A donor and its image at an impenetrable interface

Let r₁ and r₂ be the distances from z = −0.5 and z = 0.5 on the axis. An electron is kept to z > 0, with ψ = 0 on the boundary and H = −½∇² − 0.8/r₁ − 1/r₂ (its own image is neglected), in effective atomic units. Enclose E, the lowest level with L_z = 1, in the 3D continuum.

Bounds are rounded outwards (lower ones down, upper ones up), as are the least and greatest ratios before they are added. Gaps come from the printed numbers.

Removing the wall and merging the charges gives E ≥ −81/200. Dropping the image and moving the wall up to the nucleus instead gives E ≤ −1/18.

With ξ, η = (r₁ ± r₂) and ψ = (x + iy) f(ξ)g(η), 2r₁r₂(H − ε)ψ/ψ = α(ξ) + β(η), where
  αf = (1 − ξ²)f″ − 4ξf′ − (½εξ² + 1.8ξ)f,
  βg = (η² − 1)g″ + 4ηg′ + (½εη² − 0.2η)g.
For positive f and g that vanish at the wall, min α + min β ≥ 0 proves E ≥ ε, and max α + max β ≤ 0 proves E ≤ ε, since (H − ε)ψ/ψ then has one sign (Barta). Write ε = −p²/0.5. Put t = (ξ − 1)/(ξ + 1) in f and η = 1 − t in g, with derivatives in t from now on. The form f = e^(−pξ)(ξ + 1)^σ u(t), with σ = 0.9/p − 2, keeps α bounded. When a quotient's numerator and denominator are expanded in t^j(1 − t)^(n − j), it is a weighted mean of the ratios of their coefficients.

At p = 0.305:
  3721αu = −(3721t − 7442t² + 3721t³)u″ − (7442 − 4905.62t − 7076t²)u′ − (8888.033975 + 6902t)u,
  u = 3 + 2t,
  α = (−41548.101925 − 28670.82795t + 348t²)/[3721(3 + 2t)],
  with ratios −41548.101925/11163 ≈ −3.722, −111767.0318/29768 ≈ −3.755, −69870.929875/18605 ≈ −3.755.
  βg = −(2t − t²)g″ − (4 − 4t)g′ − (0.293025 − 0.38605t + 0.093025t²)g, and a finite β needs g″(1) = 0,
  g = (1 − t)(40 − 2t + t²) = 40 − 42t + 3t² − t³,
  β = (156.279 − 19.97195t + 13.213875t² + 0.5721t³ − 0.093025t⁴)/(40 − 2t + t²),
  with ratios 156.279/40 ≈ 3.907, 605.14405/158 ≈ 3.830, 890.972025/235 ≈ 3.791, 592.2/156 ≈ 3.796, 150/39 ≈ 3.846.
Since −3.76 + 3.79 > 0, E ≥ −0.18605.

At p = 0.301:
  90601αu = −(90601t − 181202t² + 90601t³)u″ − (181202 − 110889.604t − 179396t²)u′ − (225185.654799 + 178502t)u,
  u = 4 + 3t,
  α = (−1444348.619196 − 1056896.152397t + 2682t²)/[90601(4 + 3t)],
  with ratios −1444348.619196/362404 ≈ −3.985, −3945593.390789/996611 ≈ −3.959, −2498562.771593/634207 ≈ −3.940.
  βg = −(2t − t²)g″ − (4 − 4t)g′ − (0.290601 − 0.381202t + 0.090601t²)g,
  g = (1 − t)(40 − 2t + t²) = 40 − 42t + 3t² − t³,
  β = (156.37596 − 20.170718t + 13.322955t² + 0.562404t³ − 0.090601t⁴)/(40 − 2t + t²),
  with ratios 156.37596/40 ≈ 3.909, 605.333122/158 ≈ 3.831, 891.066561/235 ≈ 3.792, 592.2/156 ≈ 3.796, 150/39 ≈ 3.846.
Since −3.93 + 3.91 < 0, E ≤ −0.18120.

Polynomials fitted to flatten α and β do better, and are checked exactly. Numerical solutions guide the fits and each ε. The ranges are taken at ε ≈ E, and gaps are relative to the free level's binding 1/8 for charge 1.
degree | range of α | range of β | lower | upper | relative gap | seconds
2 | 6.6e-6 | 0.29 | −0.1879 | −0.1797 | 0.066 | 0.1
3 | 2.2e-7 | 0.050 | −0.1843 | −0.1829 | 0.011 | 0.1
4 | 1.5e-8 | 0.014 | −0.18416 | −0.18378 | 0.0030 | 0.1
6 | 3.1e-10 | 6.2e-4 | −0.183985 | −0.183968 | 1.4e-4 | 0.1
8 | 1.2e-11 | 2.6e-5 | −0.18397722 | −0.18397653 | 5.5e-6 | 0.2
11 | 2.0e-13 | 2.1e-7 | −0.1839768805 | −0.1839768750 | 4.4e-8 | 0.2
α and β approach the separation constants −3.835 and 3.835 (uncertified).

Varying the nucleus's z:
nucleus's z | lower | upper
0.35 | −0.18259 | −0.18258
0.45 | −0.18350 | −0.18349
0.5 | −0.18398 | −0.18397
0.7 | −0.18606 | −0.18605